Bounds on the spin states of a ligand-bridged ring of three spin-1/2 ions, with a hole

The cluster has six orbitals and eight electrons, with model parameters in eV:
- ions A, B and C: orbital d₁ at ε = 1; U = 4
- ligands L, M and P: orbital p at ε = −4; U = 4
Each atom has Σ εᵢnᵢ + U Σ nᵢ↑nᵢ↓. The hopping −t Σσ (c†ᵢσ cⱼσ + h.c.) has t = 1.2 for A(d₁)–L(p), B(d₁)–L(p), B(d₁)–M(p), C(d₁)–M(p), C(d₁)–P(p) and A(d₁)–P(p); t = −0.5 for L(p)–M(p), M(p)–P(p) and P(p)–L(p).

E(S) is this finite model's lowest energy with total spin S, measured from −10 eV, the rounded minimum without hopping. Which spin is lowest, and how much of the Hilbert space does a proof need?

Bounds are rounded outwards (lower ones down, upper ones up, after a tiny safety margin that can shift even round values). Unless stated otherwise, differences and percentages come from the printed numbers.

Write n(s) for an atom with n electrons and spin s. The atomic multiplets used below are
- A, B and C: 0(0) at 0; 1(1/2) at 1; 2(0) at 6
- L, M and P: 0(0) at 0; 1(1/2) at −4; 2(0) at −4

Sort the states of spin S into classes by the multiplet on each atom, merging classes that differ by a symmetry of the bond pattern. If a state's parts have lengths xₖ, then ⟨H⟩ ≥ Σ fₖxₖ² − 2Σ τₖₗxₖxₗ, where fₖ is class k's atomic energy and τₖₗ, for l < k, is the norm of the hopping between two classes. So this comparison matrix's lowest eigenvalue bounds E(S) from below. The matrix has 20 classes for S = 0 and 16 classes for S = 1, of which the table lists the main ones. Hopping within a class lowers f by the amount shown.

class | A L B M C P | f | τ to earlier rows, S = 0 | τ to earlier rows, S = 1 | x² at the bound, S = 1 | true weight
1 | 1(1/2) 2(0) 1(1/2) 2(0) 0(0) 2(0) | 0 | – | – | 0.319 | 0.375
2 | 1(1/2) 2(0) 1(1/2) 2(0) 1(1/2) 1(1/2) | 1 | 2.68 to 1, 1.00 within | 2.94 to 1, 1.00 within | 0.424 | 0.439
3 | 2(0) 2(0) 0(0) 2(0) 0(0) 2(0) | 4 | – | no such state | – | –
4 | 2(0) 2(0) 0(0) 2(0) 1(1/2) 1(1/2) | 5 | 1.70 to 1, 2.40 to 3 | 1.70 to 1 | 0.044 | 0.038
5 | 2(0) 2(0) 1(1/2) 1(1/2) 0(0) 2(0) | 5 | 2.40 to 3, 0.500 to 4 | 0.500 to 4 | 0.006 | 0.00008
6 | 2(0) 2(0) 1(1/2) 2(0) 0(0) 1(1/2) | 5 | 1.70 to 1, 0.500 to 4, 0.500 to 5 | 1.70 to 1, 0.500 to 4, 0.500 to 5 | 0.037 | 0.034
7 | 2(0) 1(1/2) 1(1/2) 2(0) 1(1/2) 1(1/2) | 6 | 2.40 to 2, 2.40 to 4 | 2.40 to 2, 1.70 to 4 | 0.058 | 0.043
8 | 2(0) 2(0) 1(1/2) 1(1/2) 1(1/2) 1(1/2) | 6 | 1.70 to 2, 1.70 to 4, 1.70 to 5, 1.70 to 6, 0.707 to 7, 0.500 within | 1.70 to 2, 1.70 to 4, 1.70 to 5, 1.70 to 6, 0.707 to 7, 0.500 within | 0.068 | 0.042
9 | 2(0) 2(0) 0(0) 1(1/2) 2(0) 1(1/2) | 10 | 1.20 to 4, 1.20 to 5, 1.20 to 6, 0.500 within | 1.20 to 4, 1.20 to 5, 1.20 to 6, 0.500 within | 0.004 | 0.002
10 | 2(0) 2(0) 1(1/2) 2(0) 1(1/2) 0(0) | 10 | 2.08 to 2, 1.20 to 6, 1.00 to 7, 0.707 to 8 | 2.08 to 2, 1.20 to 6, 1.00 to 7, 0.707 to 8 | 0.023 | 0.020
11 | 2(0) 1(1/2) 2(0) 1(1/2) 1(1/2) 1(1/2) | 11 | 2.40 to 7, 1.70 to 8, 2.08 to 9 | 2.40 to 7, 1.70 to 8, 2.08 to 9 | 0.007 | 0.003
12 | 2(0) 2(0) 0(0) 2(0) 2(0) 0(0) | 14 | 2.40 to 4, 1.00 to 9 | no such state | – | –
13 | 2(0) 2(0) 1(1/2) 0(0) 2(0) 1(1/2) | 15 | 1.70 to 8, 1.20 to 9, 1.20 to 10, 1.00 to 11 | 1.70 to 8, 1.20 to 9, 1.20 to 10, 1.00 to 11 | 0.002 | 0.0008
14 | 2(0) 2(0) 1(1/2) 1(1/2) 2(0) 0(0) | 15 | 2.40 to 7, 1.70 to 8, 1.20 to 10, 0.866 to 11, 2.40 to 12, 0.500 to 13, 0.500 within | 1.70 to 7, 1.70 to 8, 1.20 to 10, 0.866 to 11, 0.500 to 13, 0.500 within | 0.004 | 0.001
the rest | … | … | … | … | 0.004 | 0.002

With their entries unrounded, the whole matrices' lowest eigenvalues are at least −4.656 and −4.599. Next, keep all states below a cut in f. Alone they give an upper bound. Keeping their coupling to the rest, whose own block is replaced by floors from its comparison matrix, gives a lower bound. For S = 1 the cuts keep 3, 12, 30, 57 and 102 of 105 states. The last row is a verified diagonalization, and the others took 0.4 s in all.

method | E(0) | E(1)
classes by charge alone | ≥ −4.656 | ≥ −4.599
classes by multiplet | ≥ −4.656 | ≥ −4.599
cut at 1 eV | [−4.656, 0.001] | [−4.599, 0.001]
cut at 3 eV | [−4.656, −2.582] | [−4.599, −2.882]
cut at 6 eV | [−4.340, −3.017] | [−4.599, −3.284]
cut at 10 eV | [−3.942, −3.538] | [−4.301, −3.882]
cut at 16 eV | [−3.857, −3.854] | [−4.233, −4.230]
all states | [−3.8567, −3.8566] | [−4.2325, −4.2324]

For S = 1 the multiplet bound misses the last row's upper end by 0.3666 eV, or 8.7% of |E(1)|, which measures the gain from hopping. Making the true state's couplings between classes all negative accounts for 4% of the unrounded slack; that part is interference around loops of classes. The ground state is a triplet, as the same diagonalization puts the spins not shown at or above −0.51 eV, and the singlet is 375.7 to 375.9 meV higher. Given its upper bound, the rows down to the cut at 10 eV already exclude the other spin shown. Comparing the bounds by multiplet with each other would wrongly favour S = 0.

With every hopping scaled, the bound by multiplet and a numerical eigenvector give these brackets.

factor | E(0) | E(1) | width/|E(1)|
0.25 | [−0.487, −0.458] | [−0.541, −0.525] | 3.0%
0.5 | [−1.552, −1.400] | [−1.643, −1.570] | 4.6%
1.5 | [−8.653, −6.804] | [−8.230, −7.334] | 12%
2 | [−13.094, −10.070] | [−12.252, −10.689] | 15%